Two-sided bounds on the π ionization energies of guaiacol

Guaiacol, C₇H₈O₂, has the SMILES COc1ccccc1O, whose order numbers its heavy atoms. Its heavy atoms are held planar, with these (x, y, z) in Å and their images under x → −x: C1 (0, −0.32, −2.66), O2 (0, 0.65, −1.62), C3 (0, 0.21, −0.32), C4 (0, −1.12, 0.10), C5 (0, −1.42, 1.47), C6 (0, −0.39, 2.41), C7 (0, 0.95, 1.99), C8 (0, 1.25, 0.63), O9 (0, 2.55, 0.22), H on C1 (0, 0.24, −3.59), H on C1 (0.90, −0.95, −2.61), H on O9 (0, 2.53, −0.76). The other hydrogens lie on the outer bisectors, with C–H = 1.09 Å. π means odd in x. Ĥ is the Coulomb Hamiltonian of 8 of its 12 valence π electrons (58 electrons in all are frozen) in 8 orbitals: π₃² π₄² π₅² π₆² of Hartree–Fock (RHF) in 6-31G, and the 4 virtual π combinations closest to the STO-3G space. Its rounded integrals define a finite-basis problem, not the continuum one. Energies are in eV, with totals counted from E(RHF) = −419.271 Eh. The Fock levels are π₃ −13.94, π₄ −12.68 (22% on C5), π₅ −9.09 (32% each on C4 and C7), π₆ −8.24 (24% on C5), π₇ 6.15, π₈ 6.35, π₉ 12.29 and π₁₀ 17.27 (51% on H). Percentages are uncertified weights of orbitals on atoms (all H together) and, below, of vectors in excitations i → a of the RHF determinant (only the largest are listed).

ψ is the lowest of 1764 ¹A′ states (in Cs). Bound the vertical ionization energies I₁ ≤ I₂ ≤ …, counted within each symmetry, to ²A″ states of C₇H₈O₂⁺ in the same orbitals, with trial spaces of up to n + 1 holes and n particles (1h, 2h1p, …) and sharp floors under higher levels. Bounds are rounded outwards. Widths are taken from the printed bounds; other table entries, intermediate steps and diagnostics use unrounded values.

As exceptions, the intervals for I + ε and comparisons between bounds come from the printed numbers. In the tables, the Ritz value θ₁ is an upper bound, and so is rounded up.

A converged Temple bound fixes ψ's energy at −1.6805. Counted from there, Ritz values θ_j are upper bounds on I_j. Let W be the Gram matrix of their residuals, with W₁₁ = σ₁². Let β_m be level m + 1, rounded down after an untimed diagonalization and proved by a Cholesky factorization, so that I_(m+1) ≥ β_m. If θ_m < β_m, the eigenvalues of the m×m matrix θ_j δ_jk − W_jk/√((β_m − θ_j)(β_m − θ_k)) are lower bounds on I₁ to I_m (Lehmann; Temple for m = 1).

²A″ has 2352 states, beginning with 91% π₆ hole, 90% π₅ hole, 75% π₄ hole and 83% π₃ hole, and β₁ = 9.09, β₂ = 11.71 and β₃ = 13.43. The bare π₆ hole has θ = 8.243 + 1.681, and 27% of its variance is from 2h1p terms; its largest part is 14% π₅² π₆ → π₇². At 3h2p, θ₁ = 8.369, θ₂ = 9.154, W₁₁ = 2.378, W₂₂ = 2.405 and |W₁₂| = 0.01321. Temple gives I₁ ≥ 8.369 − 2.378/(9.09 − 8.369) ≈ 5.07. For m = 2 the diagonal is 8.369 − 2.378/3.341 = 7.66 and 9.154 − 2.405/2.556 = 8.21, and the coupling 0.01321/√(3.341×2.556) = 0.00452, so I₁ ≥ 7.65 and I₂ ≥ 8.21.
space | size | ms | θ₁ | σ₁ | I₁ ≥ (m = 1) | I₁ ≥ (m = 2) | I₁ ≥ (m = 3) | I₂ without β₁ | I₃ without β₂
1h | 4 | 10 | 9.93 | 5.70 | – | −23.53 | – | [−8.28, 10.78] | ≤ 14.37
2h1p | 68 | 7 | 9.31 | 4.82 | – | −3.50 | −35.27 | [3.39, 10.06] | [3.73, 12.91]
3h2p | 412 | 15 | 8.37 | 1.54 | 5.07 | 7.65 | 7.87 | [8.59, 9.16] | [9.75, 11.81]
4h3p | 1176 | 180 | 8.33 | 0.915 | 7.23 | 8.07 | 8.15 | [8.93, 9.11] | [11.07, 11.75]
5h4p | 1940 | 900 | 8.3103 | 0.122 | 8.2910 | 8.3058 | 8.3073 | [9.0889, 9.0923] | [11.707, 11.721]
6h5p | 2284 | 1100 | 8.3101 | 0.0521 | 8.3066 | 8.3092 | 8.3095 | [9.0914, 9.0922] | [11.7170, 11.7199]
At 3h2p, m = 3 is 6.6 times as tight as Temple.

The best bounds, including those from β, compare with Koopmans' theorem (ε is the Fock level, as rounded) as follows, for the distinct tabulated levels enclosed to within 2 eV:
state | largest part | I | width/I | Koopmans' −ε | I + ε
1 ²A″ | 91% π₆ hole | [8.3095, 8.3101] | 0.0072% | 8.24 | [0.0695, 0.0701]
2 ²A″ | 90% π₅ hole | [9.0914, 9.0922] | 0.0088% | 9.09 | [0.0014, 0.0022]
3 ²A″ | 75% π₄ hole | [11.7170, 11.7199] | 0.025% | 12.68 | [−0.9630, −0.9601]